Ising network of six spins with a mode that stretches two bonds

With Pauli matrices X, Y, Z, and no cut-off on the quanta, whose energy is the unit,
H = h + a†a + gV(a + a†), g = 0.5,
h = X₁ + X₂ + X₃ + X₄ + X₅ + X₆ − 0.25(Z₁Z₂ + Z₁Z₆ + Z₂Z₃ + Z₂Z₆ + Z₃Z₄ + Z₄Z₅ + Z₅Z₆),
V = Z₂Z₆ + Z₄Z₅.
Enclose the lowest energy E.

Bounds are rounded outwards (lower ones down, upper ones up). Gaps come from the printed numbers.

h has the lowest level −6.1164. With |A|² = A†A, dropping |a + gV|² leaves h − 0.25V² ≥ −6.661, where
V² = 2 + 2Z₂Z₄Z₅Z₆.
The bound ignores the commutators
C = [h, V] = −2i(Y₂Z₆ + Z₂Y₆ + Y₄Z₅ + Z₄Y₅),
D = [V, C] = −4(X₂ + X₄ + X₅ + X₆),
C†C = 16 + 8(X₂X₆ + X₄X₅) + 8(Y₂Y₄Z₅Z₆ + Y₂Z₄Y₅Z₆ + Z₂Y₄Z₅Y₆ + Z₂Z₄Y₅Y₆).

Eigenstates have ⟨[H, Va]⟩ = ⟨(C − V)a − gV²⟩ = 0. Adding cg times this and its adjoint turns the square into |a + g(1 − c)V − gcC|², and leaves h − g²[(1 + c²)V² − c(1 − c)D + c²C†C]. Its lowest level, a lower bound on E for any c, is at least −6.497 at c = 0.05, −6.390 at 0.1, −6.343 at 0.15, −6.356 at 0.2 and −6.435 at 0.25 (near the best of eleven values tried, 30 ms in all). For c = 0.15 the operator is
h − 0.255625V² + 0.031875D − 0.005625C†C = −0.60125 + X₁ + X₃ + 0.8725(X₂ + X₄ + X₅ + X₆) − 0.25(Z₁Z₂ + Z₁Z₆ + Z₂Z₃ + Z₂Z₆ + Z₃Z₄ + Z₄Z₅ + Z₅Z₆) − 0.045(X₂X₆ + X₄X₅) − 0.045(Y₂Y₄Z₅Z₆ + Y₂Z₄Y₅Z₆ + Z₂Y₄Z₅Y₆ + Z₂Z₄Y₅Y₆) − 0.51125Z₂Z₄Z₅Z₆.

The adiabatic bound works with the coordinate q = (a + a†)/2 instead. The zero-point energy of an oscillator of frequency κ gives a†a ≥ (1 − κ²)q² − (1 − κ)/2, and what is left can be minimized at each q. The lowest level of h + qV is concave in q, so it lies above its chords, and its slope is at most 2 in size. At q = −1.2, −1, …, 1.2 it is at least −7.075, −6.843, −6.635, −6.455, −6.306, −6.193, −6.117, −6.081, −6.087, −6.133, −6.219, −6.342, −6.499. With κ = 0.55 the worst piece is −6.008 + 0.745q + 0.6975q² − 0.225, at q ≈ −0.534, so E ≥ −6.432. A finer and wider grid gives −6.428 at κ = 0.6, and a coherent state at q = −0.25 gives E ≤ −6.154.

Ritz gives −6.234 with 1 quantum, −6.2557 with 2 and −6.260599 with 4. From below, E ≥ x if every 64×64 pivot Fₙ = h + n − x − (n + 1)g²VFₙ₊₁⁻¹V is positive, where a completed square shows Fₙ ≥ n/2 for large n. With that and Ritz at 17 quanta, E is in [−6.2606967, −6.2606966] (0.1 s). Relative to the shift from h's level (≈ 0.144) the gaps are 278% (square), 57% (commutator) and 116% (adiabatic).

uncertified means | h | V² | D | C†C
lowest level at c = 0 | −6.08 | 2.31 | 15.41 | 27.74
at c = 0.15 | −6.09 | 2.28 | 15.30 | 28.64
Ritz state, with ⟨a†a⟩ ≈ 0.094 | −6.00 | 2.22 | 14.93 | 31.30

As g varies, with the lower bounds on the left:
g | square | commutator (c) | adiabatic (κ) | E | coherent state
0.125 | −6.149 | −6.130 (0.15) | −6.160 (0.95) | [−6.124, −6.123] | −6.117
0.25 | −6.247 | −6.169 (0.15) | −6.224 (0.85) | [−6.148, −6.147] | −6.121
0.375 | −6.415 | −6.237 (0.15) | −6.308 (0.75) | [−6.191, −6.190] | −6.131
0.5 | −6.661 | −6.343 (0.15) | −6.428 (0.6) | [−6.261, −6.260] | −6.154
0.75 | −7.431 | −6.741 (0.15) | −6.910 (0.2) | [−6.603, −6.602] | −6.462
1 | −8.658 | −7.818 (0.1) | −8.144 (0.1) | [−7.711, −7.710] | −7.660